Ising asymmetric ladder, with J₁, J₂, J₃, J₄, J₅, J₆ and h

Each cell of an infinite asymmetric ladder has spins a and b, each ±1. A prime marks a spin of the previous cell, and a double prime one of the cell before that. The energy is the sum over cells of w = J₁ab + J₂aa′ + J₃bb′ + J₄ab′ + J₅ba′ + J₆aa″ − h(a + b). Bound the least energy per cell, E₀, over all sequences, for (J₁, J₂, J₃, J₄, J₅, J₆, h) = (8, 7, 8, 2, 6, 4, 7), (3, 1, 1, 2, 1, 2, 4) and (9, 6, 7, 4, 4, 5, 20).

Write a cell (a, b) as U = ++, X = +−, Y = −+ or D = −−. A sequence is a walk v → v′ on 16 states, the last two cells, and w(x) is the cost of appending x. For any function u, u(v′) − u(v) telescopes, so E₀ ≥ min [w + u(v′) − u(v)] over all steps. Any cycle's mean cost is an upper bound, and the best u reaches the minimum mean cycle.

For (8, 7, 8, 2, 6, 4, 7), no step is cheaper than appending U to YD, so E₀ ≥ 8 − 7 − 8 − 2 − 6 − 4 − 14 = −33. Howard's policy iteration chooses one step p from each state, at first the cheapest. It keeps the best cycle, reroutes the states that miss it, and solves u(v) = w − (cycle mean) + u(v′) along p. The next round takes the steps of least w + u(v′). The table gives each round's p, after rerouting, and its u.

v | w(U) | w(X) | w(Y) | w(D) | p₁ | u₁ | p₂ | u₂ | p₃ | u₃
UU | 21 | −9 | −7 | −5 | X | −6 | D | −6 | D | −5
UX | 1 | 3 | −19 | 15 | Y | −8 | Y | 0 | Y | 0
UY | −5 | −11 | −5 | 21 | X | 0 | U | 16/3 | X | 5
UD | −25 | 1 | −17 | 41 | U | −28 | U | −44/3 | U | −14
XU | 21 | −9 | −7 | −5 | X | −6 | D | −6 | D | −5
XX | 1 | 3 | −19 | 15 | Y | −8 | Y | 0 | Y | 0
XY | −5 | −11 | −5 | 21 | X | 0 | U | 16/3 | X | 5
XD | −25 | 1 | −17 | 41 | U | −28 | U | −44/3 | U | −14
YU | 13 | −17 | 1 | 3 | X | −14 | X | −10/3 | X | −3
YX | −7 | −5 | −11 | 23 | Y | 0 | U | 2/3 | U | 2
YY | −13 | −19 | 3 | 29 | X | −8 | U | −8/3 | X | −3
YD | −33 | −7 | −9 | 49 | U | −36 | U | −68/3 | U | −22
DU | 13 | −17 | 1 | 3 | X | −14 | X | −10/3 | X | −3
DX | −7 | −5 | −11 | 23 | Y | 0 | U | 2/3 | U | 2
DY | −13 | −19 | 3 | 29 | X | −8 | U | −8/3 | X | −3
DD | −33 | −7 | −9 | 49 | U | −36 | U | −68/3 | U | −22

Gaps are relative to the full range of the energy per cell, from the minimum to the maximum mean cycle, 63.
Round 1: repeating (XY) gives E₀ ≤ −11. A worst step, UU → UD, gives E₀ ≥ −5 − 28 + 6 = −27, a gap of 25%.
Round 2: repeating (YUX) gives E₀ ≤ −41/3. A worst step, UY → YX, gives E₀ ≥ −11 + 2/3 − 16/3 = −47/3, a gap of 3.2%.
Round 3: repeating (YXUDUX) gives E₀ ≤ −14. Take u = u₃. Then no excess Δ = w + u(v′) − u(v) + 14 is negative:

v | u | Δ(U) | Δ(X) | Δ(Y) | Δ(D)
UU | −5 | 35 | 10 | 17 | 0
UX | 0 | 10 | 17 | 0 | 15
UY | 5 | 1 | 0 | 1 | 8
UD | −14 | 0 | 31 | 8 | 47
XU | −5 | 35 | 10 | 17 | 0
XX | 0 | 10 | 17 | 0 | 15
XY | 5 | 1 | 0 | 1 | 8
XD | −14 | 0 | 31 | 8 | 47
YU | −3 | 25 | 0 | 23 | 6
YX | 2 | 0 | 7 | 6 | 21
YY | −3 | 1 | 0 | 17 | 24
YD | −22 | 0 | 31 | 24 | 63
DU | −3 | 25 | 0 | 23 | 6
DX | 2 | 0 | 7 | 6 | 21
DY | −3 | 1 | 0 | 17 | 24
DD | −22 | 0 | 31 | 24 | 63

Δ vanishes along UD → DU → UX → XY → YX → XU → UD, which repeats (UXYXUD), so E₀ = (−J₂ − 3J₃ − J₆ − h)/3 = −14. No other cycle ties. A cheapest fault, …(UXYXUD) UXYYXUD (UXYXUD)…, pays 1 on XY → YY. Now vary h ≥ 0 alone. As E₀ is concave, certificates at the crossings and limits (not shown) prove the whole table.

a ground state | E₀ | range
(UXYD) | −12 | 0 ≤ h ≤ 1/2
(UXYYXUD) | (−83 − 2h)/7 | 1/2 ≤ h ≤ 4
(UXYXUD) | (−35 − h)/3 | 4 ≤ h ≤ 8
(UXY) | (−27 − 2h)/3 | 8 ≤ h ≤ 27
(UXUY) | −h | 27 ≤ h ≤ 29
(UUY) | (29 − 4h)/3 | 29 ≤ h ≤ 38
(U) | 35 − 2h | h ≥ 38

For (3, 1, 1, 2, 1, 2, 4), no step is cheaper than appending U to YD, so E₀ ≥ 3 − 1 − 1 − 2 − 1 − 2 − 8 = −12.

v | w(U) | w(X) | w(Y) | w(D) | p₁ | u₁ | p₂ | u₂
UU | 2 | 0 | −6 | 4 | Y | −6/5 | Y | 0
UX | −4 | −2 | −4 | 10 | U | 0 | U | 2
UY | −2 | 0 | −6 | 8 | Y | −2/5 | Y | 0
UD | −8 | −2 | −4 | 14 | U | −8/5 | U | 2
XU | 2 | 0 | −6 | 4 | Y | −6/5 | Y | 0
XX | −4 | −2 | −4 | 10 | U | 0 | U | 2
XY | −2 | 0 | −6 | 8 | Y | −2/5 | Y | 0
XD | −8 | −2 | −4 | 14 | U | −8/5 | U | 2
YU | −2 | −4 | −2 | 8 | X | 6/5 | X | 4
YX | −8 | −6 | 0 | 14 | U | −4 | U | −2
YY | −6 | −4 | −2 | 12 | U | 2/5 | X | 0
YD | −12 | −6 | 0 | 18 | U | −28/5 | U | −2
DU | −2 | −4 | −2 | 8 | X | 6/5 | X | 4
DX | −8 | −6 | 0 | 14 | U | −4 | U | −2
DY | −6 | −4 | −2 | 12 | U | 2/5 | X | 0
DD | −12 | −6 | 0 | 18 | U | −28/5 | U | −2

Gaps are relative to the full range, 24.
Round 1: repeating (UYYUX) gives E₀ ≤ −26/5. A worst step, YY → YX, gives E₀ ≥ −4 − 4 − 2/5 = −42/5, a gap of 13%.
Round 2: repeating (YXUY) gives E₀ ≤ −6. Take u = u₂. Then no excess Δ = w + u(v′) − u(v) + 6 is negative:

v | u | Δ(U) | Δ(X) | Δ(Y) | Δ(D)
UU | 0 | 8 | 8 | 0 | 12
UX | 2 | 0 | 4 | 0 | 16
UY | 0 | 8 | 4 | 0 | 12
UD | 2 | 0 | 0 | 0 | 16
XU | 0 | 8 | 8 | 0 | 12
XX | 2 | 0 | 4 | 0 | 16
XY | 0 | 8 | 4 | 0 | 12
XD | 2 | 0 | 0 | 0 | 16
YU | 4 | 0 | 0 | 0 | 12
YX | −2 | 0 | 4 | 8 | 24
YY | 0 | 4 | 0 | 4 | 16
YD | −2 | 0 | 0 | 8 | 24
DU | 4 | 0 | 0 | 0 | 12
DX | −2 | 0 | 4 | 8 | 24
DY | 0 | 4 | 0 | 4 | 16
DD | −2 | 0 | 0 | 8 | 24

Δ vanishes along YX → XU → UY → YY → YX, which repeats (UYYX), so E₀ = (J₅ − J₁ − J₄ − 2J₆ − h)/2 = −6. No other cycle ties. A cheapest fault, …(UYYX) UYX (UYYX)…, pays 4 on UY → YX. Now vary h ≥ 0 alone.

a ground state | E₀ | range
(XXYY) | −5 | 0 ≤ h ≤ 2
(UYYX) | (−8 − h)/2 | 2 ≤ h ≤ 6
(UUYY) | −1 − h | 6 ≤ h ≤ 9
(UUY) | (6 − 4h)/3 | 9 ≤ h ≤ 12
(U) | 10 − 2h | h ≥ 12

For (9, 6, 7, 4, 4, 5, 20), no step is cheaper than appending U to YD, so E₀ ≥ 9 − 6 − 7 − 4 − 4 − 5 − 40 = −57.

v | w(U) | w(X) | w(Y) | w(D) | p₁ | u₁ | p₂ | u₂ | p₃ | u₃
UU | −5 | −5 | −13 | 23 | Y | 0 | Y | 20/3 | Y | 7
UX | −27 | 1 | −19 | 45 | U | −28/3 | U | −2/3 | U | 0
UY | −25 | −9 | −9 | 43 | U | −14/3 | X | 0 | U | 0
UD | −47 | −3 | −15 | 65 | U | −80/3 | U | −70/3 | U | −22
XU | −5 | −5 | −13 | 23 | Y | 0 | Y | 20/3 | Y | 7
XX | −27 | 1 | −19 | 45 | U | −28/3 | U | −2/3 | U | 0
XY | −25 | −9 | −9 | 43 | U | −14/3 | X | 0 | U | 0
XD | −47 | −3 | −15 | 65 | U | −80/3 | U | −70/3 | U | −22
YU | −15 | −15 | −3 | 33 | U | 8/3 | X | 4 | X | 5
YX | −37 | −9 | −9 | 55 | U | −58/3 | U | −32/3 | U | −10
YY | −35 | −19 | 1 | 53 | U | −44/3 | X | −10 | U | −10
YD | −57 | −13 | −5 | 75 | U | −110/3 | U | −100/3 | U | −32
DU | −15 | −15 | −3 | 33 | U | 8/3 | X | 4 | X | 5
DX | −37 | −9 | −9 | 55 | U | −58/3 | U | −32/3 | U | −10
DY | −35 | −19 | 1 | 53 | U | −44/3 | X | −10 | U | −10
DD | −57 | −13 | −5 | 75 | U | −110/3 | U | −100/3 | U | −32

Gaps are relative to the full range, 95.
Round 1: repeating (YUU) gives E₀ ≤ −53/3. A worst step, YU → UX, gives E₀ ≥ −15 − 28/3 − 8/3 = −27, a gap of 9.8%.
Round 2: repeating (XUY) gives E₀ ≤ −59/3. A worst step, UY → YU, gives E₀ ≥ −25 + 4 = −21, a gap of 1.4%.
Round 3: repeating (UYUX) gives E₀ ≤ −20. Take u = u₃. Then no excess Δ = w + u(v′) − u(v) + 20 is negative:

v | u | Δ(U) | Δ(X) | Δ(Y) | Δ(D)
UU | 7 | 15 | 8 | 0 | 14
UX | 0 | 0 | 21 | 1 | 43
UY | 0 | 0 | 1 | 1 | 31
UD | −22 | 0 | 29 | 17 | 75
XU | 7 | 15 | 8 | 0 | 14
XX | 0 | 0 | 21 | 1 | 43
XY | 0 | 0 | 1 | 1 | 31
XD | −22 | 0 | 29 | 17 | 75
YU | 5 | 7 | 0 | 12 | 26
YX | −10 | 0 | 21 | 21 | 63
YY | −10 | 0 | 1 | 21 | 51
YD | −32 | 0 | 29 | 37 | 95
DU | 5 | 7 | 0 | 12 | 26
DX | −10 | 0 | 21 | 21 | 63
DY | −10 | 0 | 1 | 21 | 51
DD | −32 | 0 | 29 | 37 | 95

Δ vanishes along UY → YU → UX → XU → UY, which repeats (UXUY), so E₀ = −h = −20. No other cycle ties. A cheapest fault, …(UXUY) XUY (UXUY)…, pays 1 on UY → YX. Now vary h ≥ 0 alone.

a ground state | E₀ | range
(XXYY) | −14 | 0 ≤ h ≤ 15/2
(UXYYXUD) | (−83 − 2h)/7 | 15/2 ≤ h ≤ 11
(UXYY) | (−19 − h)/2 | 11 ≤ h ≤ 19
(UXUY) | −h | 19 ≤ h ≤ 27
(UUY) | (27 − 4h)/3 | 27 ≤ h ≤ 39
(U) | 35 − 2h | h ≥ 39